Five particles with springs and a Gaussian core: the lowest level of each permutation symmetry

Five particles of equal mass move in the three-dimensional continuum at zero total momentum, with H = Σpᵢ²/2m + Σv(rᵢⱼ) over 10 pairs and v(r) = r² + 2 exp(−(r/0.5)²). Units are ħ = m = 1. Functions of their positions are sorted by Young diagrams, from the symmetric [5] to the antisymmetric [1,1,1,1,1]. Bound the bottom E of the spectrum for each diagram. Which orderings follow?

Bounds and ranges are rounded outwards (lower ends down, upper ends up). Gaps come from the printed numbers.

Pairs. At zero total momentum H is the sum over pairs of ap² + v with a = 2/5 (Hall–Post), so an even pair is above that operator's lowest even level, and an odd pair above its lowest odd one. These are at least 2.159 and 3.241. On average, even pairs outnumber odd ones by the diagram's content, Σ(column − row).
Stars. H is also half the sum, over each choice of a central particle, of the others moving independently around it in ap² + v with a = 1/4 (Lévy-Leblond). They must fill its levels as if each column of the diagram were one kind of fermion. Let Fₙ be the sum of the lowest n states; labels such as 1p count the levels within a partial wave. A column of length n then contributes [(5 − n)Fₙ + nFₙ₋₁]/2. The lowest states are at or above 1.821 (1s) and 2.614 (1p ×3).
diagram | content | even, odd pairs | pairs: E ≥
[5] | 10 | 10, 0 | 21.59
[4,1] | 5 | 7.5, 2.5 | 24.29
[3,2] | 2 | 6, 4 | 25.91
[3,1,1] | 0 | 5, 5 | 27.00
[2,2,1] | −2 | 4, 6 | 28.08
[2,1,1,1] | −5 | 2.5, 7.5 | 29.70
[1,1,1,1,1] | −10 | 0, 10 | 32.41
Stars beat pairs for none of these; for [1,1,1,1,1] they give 2.5 F₄ ≥ 24.15.

Upper bounds come from one determinant for each column, a product that has exactly that symmetry because the columns fill nested sets of oscillator orbitals, the lowest being exp(−r²/2s), filled in the order x, y, z, xx, xy, xz, yy, …. With Q quanta, their internal kinetic energy is (Q + 6)/2s, and their potential energy is a sum of Talmi integrals Iₖ, the means of v in the densities r²ᵏ exp(−r²/2s). As v is convex in r², any tangent α + λr² lies below it, and that solvable problem bounds E from the same side (envelope theory). The gap to the best lower bound is relative to the trial state's kinetic energy.
diagram | Q | ⟨V⟩ | s | E ≤ | envelope: E ≥ | gap
[5] | 0 | 10I₀ | 0.368 | 21.75 | 19.36 | 2.0%
[4,1] | 1 | (15/2)I₀ + (5/2)I₁ | 0.355 | 24.46 | 22.35 | 1.7%
[3,2] | 2 | (23/4)I₀ + (7/2)I₁ + (3/4)I₂ | 0.345 | 27.25 | 25.41 | 12%
[3,1,1] | 2 | 5I₀ + 5I₁ | 0.345 | 27.14 | 25.41 | 1.2%
[2,2,1] | 3 | (7/2)I₀ + (11/2)I₁ + I₂ | 0.338 | 29.95 | 28.52 | 11%
[2,1,1,1] | 3 | (5/2)I₀ + (15/2)I₁ | 0.337 | 29.80 | 28.52 | 0.75%
[1,1,1,1,1] | 5 | (81/8)I₁ − (11/4)I₂ + (21/8)I₃ | 0.329 | 35.58 | 34.80 | 4.7%

What follows. The bounds order 19 of the 21 pairs of diagrams, through chains of these steps: [5] is below [4,1]; [4,1] is below [3,2] and [3,1,1]; [3,2] and [3,1,1] are below [2,2,1] and [2,1,1,1]; [2,2,1] and [2,1,1,1] are below [1,1,1,1,1]. The step from [5] to [4,1] costs between 2.54 and 2.87.